Bottom of the lowest band, from local energies, in a rectangular lattice with plane group p2mm

A particle in the infinite continuum has H = −∇² + V, where

V = 1.5 C₁ − 2 C₂
C₁ = cos x
C₂ = cos x cos y

The coordinates are the phases bᵢ·r of the cell's reciprocal basis, so ∇² = ∂x² + 2∂y², with energies in units of ħ²b₁²/2m. Reciprocal vectors G = (h, j) have integer entries, and |G|² = h² + 2j². Bound the least energy E₀, which is measured from V's mean.

Bounds are rounded outwards (lower ones down, upper ones up). Percentages come from the printed numbers.

Term by term, V ≥ v = −(1.5×1 + 2×1) = −3.5. To improve on E₀ ≥ −3.5, write H = (∇ + ∇S)†·(∇ + ∇S) + ε, with S real and periodic. Here ε = V + ∇²S − |∇S|² is the local energy of exp(−S). The first term is nonnegative and annihilates exp(−S), so min ε ≤ E₀ ≤ max ε (Barta).

Build S from C₁ and C₂. Each symmetrized wave C below has −∇²C = tC, so its coefficient in ∇Cᵢ·∇Cⱼ is that in CᵢCⱼ times (tᵢ + tⱼ − t)/2.

wave | t | size at most
C₁ | 1 | 1
C₂ | 3 | 1
C₃ = cos y | 2 | 1
C₄ = cos 2x | 4 | 1
C₅ = cos 2x cos y | 6 | 1
C₆ = cos 2y | 8 | 1
C₇ = cos 2x cos 2y | 12 | 1

C₁² = 1/2 + (1/2) C₄, so |∇C₁|² = 1/2 − (1/2) C₄
C₁C₂ = (1/2) C₃ + (1/2) C₅, so ∇C₁·∇C₂ = (1/2) C₃ − (1/2) C₅
C₂² = 1/4 + (1/4) C₄ + (1/4) C₆ + (1/4) C₇, so |∇C₂|² = 3/4 + (1/4) C₄ − (1/4) C₆ − (3/4) C₇

For S = s₁C₁ + s₂C₂, ε has mean −0.5 s₁² − 0.75 s₂², and its terms include C₁ times 1.5 − s₁ and C₂ times −2 − 3 s₂.

The coefficients 1.5 and −2/3 would make ∇²S cancel V. Tuned for a term-by-term estimate, S = −0.66 C₂ gives
ε = −0.3267 + 1.5 C₁ − 0.02 C₂ − 0.1089 C₄ + 0.1089 C₆ + 0.3267 C₇.
The waves add up to at most 2.065 in size, so E₀ ≥ −2.40.

Tuned for the true minimum, S = 0.56 C₁ − 0.52 C₂ gives
ε = −0.3596 + 0.94 C₁ − 0.44 C₂ + 0.2912 C₃ + 0.0892 C₄ − 0.2912 C₅ + 0.0676 C₆ + 0.2028 C₇.
At (π, π/2), ε ≈ −1.48, and subdivision proves −1.58 ≤ ε ≤ 1.4 everywhere.

Since min ε is concave in S, it can be maximized numerically, and then proved by subdivision. The listed waves join S in order of their terms' sizes in the last ε above. The shortfall is measured from the upper end of −1.18924 ≤ E₀ ≤ −1.18923, which Ritz's method and a Schur complement give in 508 fully symmetric functions (the ground state is positive, so it has that symmetry).

waves in S | rounded coefficients of C₁, C₂ | E₀ ≥ | relative shortfall | time
C₁ and C₂ | 0.56, −0.52 | −1.573 | 32% | 43 ms
+ C₃, C₅ | 0.96, −0.48 | −1.371 | 15% | 45 ms
+ C₄, C₆, C₇ | 1.0, −0.39 | −1.268 | 6.6% | 66 ms
+ 7 more from the previous row's ε | 1.2, −0.42 | −1.211 | 1.8% | 0.2 s
+ 14 more from the previous row's ε | 1.2, −0.47 | −1.1923 | 0.26% | 1.2 s

Add one wave to C₁ and C₂ and optimize again. C₃ with a rounded coefficient of 0.32 gives E₀ ≥ −1.438 (removing 35% of the shortfall), C₄ with 0.051 gives −1.550 (6.0%), C₅ with −0.071 gives −1.458 (30%) and C₇ with 0.026 gives −1.423 (39%). C₆ removes little or nothing.

Second-order perturbation theory gives −1.5²×(1/2)/1 − 2²×(1/4)/3 ≈ −1.458, which is provably too low, by about 23% of |E₀|.